Band minimum with Rashba spin–orbit coupling, in a hexagonal lattice with plane group p31m

A spin-½ particle in the infinite plane has H = p² + p₁σy − p₂σx + V, where p₁ and p₂ are the components of −i∇ along ∇x and across it (on the side of ∇y), and

V = −0.3 C₁ − 0.2 C₂ + 0.1 C₃
C₁ = cos x + cos y + cos(x − y)
C₂ = sin(2x − y) − sin(x − 2y) − sin(x + y)
C₃ = cos(3x − 2y) + cos(3x − y) + cos(2x − 3y) + cos(2x + y) + cos(x − 3y) + cos(x + 2y)

The coordinates are the phases bᵢ·r of the cell's reciprocal basis, so ∇² = ∂x² + ∂x∂y + ∂y², with energies in units of ħ²b₁²/2m. Reciprocal vectors G = (h, j) have integer entries, and |G|² = h² + hj + j². Bound its least energy E₁ over all Bloch vectors.

Bounds are rounded outwards (lower ones down, upper ones up), and squared distances are rounded up. Percentages come from the printed numbers.

Term by term V ≥ −(0.3×3 + 0.2×3 + 0.1×6) = −2.1, and subdividing the cell proves V ≥ v = −1.02. First bound E₀, the least energy of p² + V, whose eigenfunction is positive and so fully symmetric.

function | t = p² | mean square
f₁ = 1 | 0 | 1
f₂ = cos x + cos y + cos(x − y) | 1 | 3/2
f₃ = cos(2x − y) + cos(x − 2y) + cos(x + y) | 3 | 3/2
f₄ = sin(2x − y) − sin(x − 2y) − sin(x + y) | 3 | 3/2
f₅ = cos 2x + cos 2y + cos(2x − 2y) | 4 | 3/2
f₆ = cos(3x − 2y) + cos(3x − y) + cos(2x − 3y) + cos(2x + y) + cos(x − 3y) + cos(x + 2y) | 7 | 3
f₇ = sin(3x − 2y) + sin(3x − y) − sin(2x − 3y) − sin(2x + y) − sin(x − 3y) − sin(x + 2y) | 7 | 3
f₈ = cos 3x + cos 3y + cos(3x − 3y) | 9 | 3/2
f₉ = cos(4x − 2y) + cos(2x − 4y) + cos(2x + 2y) | 12 | 3/2
f₁₀ = cos(4x − 3y) + cos(4x − y) + cos(3x − 4y) + cos(3x + y) + cos(x − 4y) + cos(x + 3y) | 13 | 3

C₁f₁ = f₂
C₂f₁ = f₄
C₃f₁ = f₆
Vf₁ = −0.3 f₂ − 0.2 f₄ + 0.1 f₆
C₁f₂ = (3/2) f₁ + f₂ + f₃ + (1/2) f₅
C₂f₂ = (1/2) f₇
C₃f₂ = f₃ + f₅ + (1/2) f₆ + f₈ + f₉ + (1/2) f₁₀
Vf₂ = −0.45 f₁ − 0.3 f₂ − 0.2 f₃ − 0.05 f₅ + 0.05 f₆ − 0.1 f₇ + 0.1 f₈ + 0.1 f₉ + 0.05 f₁₀

Orthogonal to f₁ and f₂, p² + V ≥ t + v ≥ 3 − 1.02 = 1.98. So E = −0.191 is a lower bound if the Schur complement of p² + V − E on f₁ and f₂ is nonnegative. Each other function lowers that by at most the product of its couplings over t + v − E, which leaves [[a, b], [b, c]], with
a = 0.191 − 0.06/2.171 − 0.03/6.171 ≥ 0.1585
c = 1.3365 − 0.06/2.171 − 0.00375/3.171 − 0.0375/6.171 − 0.015/8.171 − 0.015/11.171 − 0.0075/12.171 ≥ 1.2978
|b| = |−0.45 − 0.015/6.171| ≤ 0.4525
As a > 0 and ac ≥ b², E₀ ≥ −0.191. From above, f₁ + u f₂ has energy (−0.9 u + 1.05 u²)/(1 + 1.5 u²), and u = 0.35 gives E₀ ≤ −0.157. More functions give −0.1809 ≤ E₀ ≤ −0.1808.

Without V the least energy is min [p² − |p|] = −0.25, so E₁ ≥ −1.270. Multiplying the minimizing spinor plane wave by that eigenfunction gives E₁ ≤ E₀ − 0.25 ≤ −0.430. Completing squares, H = (p₁ + 0.5σy)² + (p₂ − 0.5σx)² − 0.5 + V. A gauge field, even a matrix one, can't bring the kinetic energy below that of the spinor's modulus, so this diamagnetic inequality gives E₁ ≥ E₀ − 0.5 ≥ −0.681. Or give a share s of p² to the spin terms and the rest to V, and add the two parts' least energies. These rows include the best of s = 0.1, 0.2, …, 0.9:

s | spin part ≥ | lattice part ≥ | E₁ ≥
0.5 | −0.500 | −0.322 | −0.822
0.7 | −0.358 | −0.425 | −0.783
0.9 | −0.278 | −0.592 | −0.870

V's symmetries, with the spin turned to match, and time reversal leave 1/12 of the zone, a triangle with corners Γ = (0, 0), M = (1/2, 0) and K = (1/3, 1/3). Keep 146 spinor waves, and use H ≥ p² − |p| − 1.02 on the rest, with |p| ≥ |G| − max |k|, in a Schur complement at energy 0.4, to get a lower matrix. Cut the domain into cells, and let μ be the lower matrix's least eigenvalue at k, which is at most the lowest band there. For any point c, μ − |k − c|² is concave in k, so its least value at the corners bounds the whole cell. With rounded entries, eight triangles give E₁ ≥ −0.542:

corners | μ there | c | squared distance to c | least difference
Γ, (1/4, 0), (1/6, 1/6) | −0.473, −0.504, −0.510 | (0.13, 0.11) | 0.044, 0.014, 0.007 | −0.518
(1/6, 1/6), (1/3, 1/12), (1/4, 1/4) | −0.510, −0.522, −0.527 | (0.28, 0.19) | 0.017, 0.009, 0.003 | −0.531
(1/4, 0), M, (1/6, 1/6) | −0.504, −0.526, −0.510 | (0.37, 0.07) | 0.028, 0.013, 0.032 | −0.542
(1/4, 1/4), (1/3, 1/12), (1/3, 5/24) | −0.527, −0.522, −0.529 | (0.31, 0.19) | 0.004, 0.010, 0.002 | −0.532
(1/4, 1/4), (1/3, 5/24), K | −0.527, −0.529, −0.532 | (0.31, 0.3) | 0.010, 0.007, 0.003 | −0.537
(1/3, 1/12), (5/12, 1/6), (1/3, 5/24) | −0.522, −0.529, −0.529 | (0.38, 0.15) | 0.010, 0.003, 0.003 | −0.532
(1/3, 1/12), M, (5/12, 1/6) | −0.522, −0.526, −0.529 | (0.43, 0.1) | 0.012, 0.008, 0.004 | −0.534
(1/3, 5/24), (5/12, 1/6), K | −0.529, −0.529, −0.532 | (0.37, 0.26) | 0.006, 0.007, 0.005 | −0.537

Ritz's value at K gives E₁ ≤ −0.531536. The slack is the distance to the best upper bound, as a share of E₀ − E₁ ≈ 0.351. Now bisect the worst cell repeatedly, each half keeping its parent's bound if that is better. Here the corner values and distances aren't rounded.

method | E₁ ≥ | slack | time
diamagnetic | −0.681 | 43% | –
sharing, s = 0.7 | −0.783 | 72% | –
one triangle | −0.589 | 16% | 24 ms
eight triangles | −0.5393 | 2.2% | 0.3 s
30 triangles | −0.531563 | 0.0077% | 0.9 s

So −0.531563 ≤ E₁ ≤ −0.531536. At Γ the band is at least −0.473, so the minimum isn't there. The spin terms gain between 1.40 and 1.41 times what they do without V. At other couplings:

spin–orbit terms times | E₀ − E₁ | without V | a near-best k
0.5 | [0.085, 0.086] | 0.063 | (0.15, 0.15)
1 | [0.350, 0.351] | 0.250 | (0.33, 0.33)
1.5 | [0.739, 0.740] | 0.563 | (0.15, 0.15)